The order of the low levels of two electrons on three charges 3/4 (isosceles triangle with apex angle 90°, R = 4 bohr)

Two electrons move in the continuum around fixed point charges: X(1) and X(3) are each a distance R from X(2), at an angle of 90°, where R = 4. In atomic units Ĥ = h₁ + h₂ + 1/r₁₂, with h = −∇²/2 − (3/4)/r_X(1) − (3/4)/r_X(2) − (3/4)/r_X(3). Energies omit the Coulomb energy among the centres, 2·(9/16)/4 + (9/16)/5.657 ≈ 0.381. The point group is C2v, with X(1) at (0, 2.83, −0.94), X(2) at (0, 0, 1.89) and X(3) at (0, −2.83, −0.94). Levels are numbered 1¹A₁, 2¹A₁, … in each sector. How much of their order can be proved?

Bounds are rounded outwards (lower ones down, upper ones up). Gaps come from the printed numbers.

The states of h below −0.129 are counted by the eigenvalues above 1 of its Birman–Schwinger kernel. Expanding that in 1518 Sturmians, with a bound on the rest, shows that eigenvalue number 29 is at most 0.965, so there are only 28: 12×a₁ + 7×b₂ + 6×b₁ + 3×a₂. Gaussian orbitals |i⟩ approximate those, and 2×b₁ + 5×a₁ + 3×b₂ + a₂ more allow for correlation. Bounds on their residuals prove h ≥ Σ eᵢ|i⟩⟨i| − 0.129(1 − P), where P projects on all 39. These are the main ones used below, with their radius about the centre of charge, their mean inverse distance from each kind of centre (which shows where they sit) and their e:

orbital | √⟨r²⟩ | ⟨1/r_X(1)⟩ | ⟨1/r_X(2)⟩ | e
1a₁ | 2.70 | 0.35 | 0.58 | −0.7011
1b₂ | 3.51 | 0.50 | 0.26 | −0.5770
2a₁ | 3.39 | 0.38 | 0.52 | −0.5314
1b₁ | 4.21 | 0.24 | 0.28 | −0.3696
3a₁ | 4.7 | 0.27 | 0.25 | −0.3301

Without repulsion a configuration has its bare energy, the sum of its e. A state with an electron outside P is only known to lie above −0.7011 − 0.129 = −0.8301, a ceiling on every bound from these orbitals. Bazley's projection restores part of the repulsion: by Cauchy–Schwarz, 1/r₁₂ is at least the operator that is (Q r₁₂ Q)⁻¹ on a set Q of configurations and 0 elsewhere, so that replacement lowers every level. Here Q holds all 1521 products, and the true Ĥ in the same space gives upper bounds (23 s). Each gap is relative to the level's distance below the one-electron ion at −0.701.

level | leading configuration (uncertified) | its bare energy | lower | upper | gap
1¹A₁ | (1a₁)² 76% | −0.7011 − 0.7011 = −1.4022 | −1.107 | −1.103 | 1.0%
1³B₂ | 1a₁ 1b₂ 95% | −0.7011 − 0.5770 = −1.2781 | −1.067 | −1.064 | 0.83%
1³A₁ | 1a₁ 2a₁ 96% | −0.7011 − 0.5314 = −1.2325 | −1.002 | −0.998 | 1.3%
1¹B₂ | 1a₁ 1b₂ 76% | −0.7011 − 0.5770 = −1.2781 | −0.991 | −0.985 | 2.1%
2¹A₁ | (1b₂)² 34% | −0.5770 − 0.5770 = −1.1540 | −0.952 | −0.946 | 2.4%
2³B₂ | 1b₂ 2a₁ 94% | −0.5770 − 0.5314 = −1.1084 | −0.905 | −0.901 | 2.0%
1³B₁ | 1a₁ 1b₁ 86% | −0.7011 − 0.3696 = −1.0707 | −0.864 | −0.861 | 1.9%
3¹A₁ | 1a₁ 3a₁ 23% | −0.7011 − 0.3301 = −1.0312 | −0.855 | −0.849 | 4.1%
1¹B₁ | 1a₁ 1b₁ 71% | −0.7011 − 0.3696 = −1.0707 | −0.845 | −0.841 | 2.9%
2³A₁ | 1a₁ 3a₁ 61% | −0.7011 − 0.3301 = −1.0312 | −0.841 | −0.838 | 2.2%

The same calculation puts every other level at −0.831 or above, so exactly 5·1 + 5·3 = 20 states lie lower, counting each level's spin and spatial degeneracy. The proved order is 1¹A₁ < 1³B₂ < 1³A₁ < 1¹B₂ < 2¹A₁ < 2³B₂ < 1³B₁ < 3¹A₁ < {1¹B₁, 2³A₁}, with overlapping enclosures in braces. Repulsion puts 1³A₁ below 1¹B₂, although 1a₁ 2a₁ starts 0.0456 above 1a₁ 1b₂.

Separate Temple–Lehmann bounds with correlated Gaussians narrow 1¹A₁ to [−1.10373899, −1.10373155], 1³B₂ to [−1.06489167, −1.06488705], 1³A₁ to [−0.9985038, −0.9984870] and 2¹A₁ to [−0.947822, −0.947760].

Where one configuration makes up at least half of both a triplet and a singlet of the same symmetry, the best of these enclosures test Hund's rule. The means are those of the pure configuration in each spin:

configuration | levels | ⟨r₁₂⟩ | ⟨1/r₁₂⟩ | singlet − triplet | lower level
1a₁ 1b₂ | 1³B₂, 1¹B₂ | 4.91, 3.45 | 0.229, 0.383 | [0.07388705, 0.07989167] | triplet
1a₁ 1b₁ | 1³B₁, 1¹B₁ | 4.91, 4.34 | 0.236, 0.294 | [0.016, 0.023] | triplet